Shifting the density of four strictly correlated atoms on 8 sites of a triangular lattice

A finite lattice model has four atoms, at most one per site. Along two unit vectors at 60°, the sites are A (2,0), B (0,1), C (1,1), D (2,1), E (0,2), F (1,2), G (2,2), H (0,3):

     A
  B C D
   E F G
    H

The soft-core pair energy 100/(1 + r⁶/64) is rounded to w = 98, 70, 50, 16 at squared distances r² = 1, 3, 4, 7. For 0 ≤ x ≤ 0.95 the mean occupations are ρ = A x, B 0.55, C 1 − x, D x, E 0.6, F 0.95 − x, G 0.25, H 0.65. A plan is a mixture of configurations (lists of occupied sites) with these means, and V(x) is the least mean repulsion of any plan.

The pair energies are
   B  C  D  E  F  G  H
A 70 98 98 50 70 50 16
B    98 50 98 70 16 50
C       98 98 98 70 70
D          70 98 98 50
E             98 50 98
F                98 98
G                   70

Lower bounds. For a potential u on the sites, let c be the least of repulsion minus summed u over the 70 configurations. Averaging over a plan gives V(x) ≥ c + Σ u_i ρ_i(x), a line of slope u_A + u_D − u_C − u_F. Each u below is optimal at the stated x, and a configuration that attains c is in brackets.
1. At x = 0, u = (0, 48, 130, 48, 124, 130, 0, 48) has c = 512 − 384 = 128 (ACEF) and Σuρ = 385.5 − 212x, so V ≥ 513.5 − 212x.
2. At x = 0.95, u = (88, 54, 130, 136, 102, 102, 34, 0) has c = 436 − 380 = 56 (ABDE) and Σuρ = 326.3 − 8x, so V ≥ 382.3 − 8x.
3. Lines 1 and 2 cross at x ≈ 0.64, where u = (14, 14, 96, 62, 62, 96, 0, 0) has c = 334 − 90 = 244 (ABDH) and Σuρ = 232.1 − 116x, so V ≥ 476.1 − 116x.
4. Lines 1 and 3 cross at x ≈ 0.39, where u = (0, 14, 96, 48, 76, 96, 0, 14) has c = 334 − 90 = 244 (ABEG) and Σuρ = 249.6 − 144x, so V ≥ 493.6 − 144x.
5. Lines 2 and 3 cross at x ≈ 0.87, where u = (54, 48, 130, 102, 96, 102, 6, 0) has c = 334 − 204 = 130 (ABDH) and Σuρ = 312.4 − 76x, so V ≥ 442.4 − 76x.
6. Lines 1 and 4 cross at x ≈ 0.29, where u = (0, 34, 116, 48, 96, 116, 0, 34) has c = 512 − 328 = 184 (ACEF) and Σuρ = 324.6 − 184x, so V ≥ 508.6 − 184x.
7. Lines 3 and 5 cross at x ≈ 0.84, where u = (26, 20, 102, 74, 68, 102, 6, 0) has c = 334 − 120 = 214 (ABDH) and Σuρ = 252.2 − 104x, so V ≥ 466.2 − 104x.
8. Lines 2 and 5 cross at x ≈ 0.88, where u = (82, 48, 130, 130, 96, 102, 34, 0) has c = 334 − 260 = 74 (ABDH) and Σuρ = 319.4 − 20x, so V ≥ 393.4 − 20x.
9. Lines 1 and 6 cross at x ≈ 0.18, where u = (0, 40, 122, 54, 108, 122, 6, 46) has c = 430 − 276 = 154 (ACEH) and Σuρ = 356.1 − 190x, so V ≥ 510.1 − 190x.
10. Lines 1 and 9 cross at x ≈ 0.15, where u = (0, 48, 130, 54, 124, 130, 6, 54) has c = 430 − 308 = 122 (ACEH) and Σuρ = 390.9 − 206x, so V ≥ 512.9 − 206x.

Upper bounds. At both ends, and wherever the highest line changes, a plan attains it:
x = 0: 0.4 BCFH + 0.25 CEFH + 0.2 CEFG + 0.1 BCEF + 0.05 BCEG costs 0.4·484 + 0.25·560 + 0.2·512 + 0.1·560 + 0.05·430 = 513.5.
Lines 1 and 10, x = 0.6/6 = 0.1: 0.4 BCFH + 0.15 BCEG + 0.15 CEFH + 0.1 AEFH + 0.1 CDEF + 0.1 CEFG costs 0.4·484 + 0.15·430 + 0.15·560 + 0.1·430 + 0.1·560 + 0.1·512 = 492.3.
Lines 10 and 9, x = 2.8/16 = 0.175: 0.4 BCFH + 0.175 AEFH + 0.15 BCEG + 0.1 CDEF + 0.1 CEFG + 0.075 CDEH costs 0.4·484 + 0.175·430 + 0.15·430 + 0.1·560 + 0.1·512 + 0.075·484 = 476.85.
Lines 9 and 6, x = 1.5/6 = 0.25: 0.25 AEFH + 0.25 BCFH + 0.15 BCDH + 0.15 BCEG + 0.1 CDEF + 0.1 CEFG costs 0.25·430 + 0.25·484 + 0.15·416 + 0.15·430 + 0.1·560 + 0.1·512 = 462.6.
Lines 6 and 4, x = 15/40 = 0.375: 0.25 AEFH + 0.25 BCEG + 0.175 BCDH + 0.125 BDFH + 0.1 ACFH + 0.075 CDEF + 0.025 ACEF costs 0.25·430 + 0.25·430 + 0.175·416 + 0.125·416 + 0.1·450 + 0.075·560 + 0.025·512 = 439.6.
Lines 4 and 3, x = 17.5/28 = 0.625: 0.25 ABEG + 0.25 ADEH + 0.175 BCDH + 0.125 BDFH + 0.1 ACFH + 0.075 CDEF + 0.025 ACEF costs 0.25·334 + 0.25·382 + 0.175·416 + 0.125·416 + 0.1·450 + 0.075·560 + 0.025·512 = 403.6.
Lines 3 and 7, x = 9.9/12 = 0.825: 0.35 ADEH + 0.3 ABDH + 0.1 BCDF + 0.075 ABEG + 0.075 ACEG + 0.075 BDEG + 0.025 AEFG costs 0.35·382 + 0.3·334 + 0.1·512 + 0.075·334 + 0.075·416 + 0.075·382 + 0.025·416 = 380.4.
Lines 7 and 5, x = 23.8/28 = 0.85: 0.35 ABDH + 0.3 ADEH + 0.1 ACEG + 0.1 BDEG + 0.05 ABEG + 0.05 ADEF + 0.05 BCDF costs 0.35·334 + 0.3·382 + 0.1·416 + 0.1·382 + 0.05·334 + 0.05·484 + 0.05·512 = 377.8.
Lines 5 and 8, x = 49/56 = 0.875: 0.4 ABDH + 0.25 ADEH + 0.125 BDEG + 0.1 ACEG + 0.075 ADEF + 0.025 ABEG + 0.025 ACDE costs 0.4·334 + 0.25·382 + 0.125·382 + 0.1·416 + 0.075·484 + 0.025·334 + 0.025·512 = 375.9.
Lines 8 and 2, x = 11.1/12 = 0.925: 0.4 ABDH + 0.25 ADEH + 0.1 ADEG + 0.075 ABEG + 0.075 ACDE + 0.075 BDEG + 0.025 ADEF costs 0.4·334 + 0.25·382 + 0.1·416 + 0.075·334 + 0.075·512 + 0.075·382 + 0.025·484 = 374.9.
x = 0.95: 0.4 ABDH + 0.25 ADEH + 0.15 ADEG + 0.05 ABDE + 0.05 ABEG + 0.05 ACDE + 0.05 BDEG costs 0.4·334 + 0.25·382 + 0.15·416 + 0.05·436 + 0.05·334 + 0.05·512 + 0.05·382 = 374.7.
Mixing neighbouring plans attains it in between, so V is exact throughout. Its greatest sag below its end-to-end chord is 19.11, and relative to that the largest gap was 127% with 2 lines, 34% with 3, 17% with 4 or 5, 2.6% with 6 or 7, 2.4% with 8 and 1.7% with 9.

At a kink two potentials are optimal, so their difference stops a combination of counts n from fluctuating:
x | slope | in every optimal plan
0.1 | −212 → −206 | n(DGH) = 1
0.175 | −206 → −190 | n(ADG) − n(E) = 0
0.25 | −190 → −184 | n(A) − n(EH) = −1
0.375 | −184 → −144 | n(ADG) = 1
0.625 | −144 → −116 | n(AD) − n(EH) = 0
0.825 | −116 → −104 | n(AD) − n(H) = 1
0.85 | −104 → −76 | n(FGH) = 1
0.875 | −76 → −20 | n(ADG) = 2
0.925 | −20 → −8 | n(ABDE) = 3
For any bias b between −76 and −20, V(x) − bx is least at x = 0.875.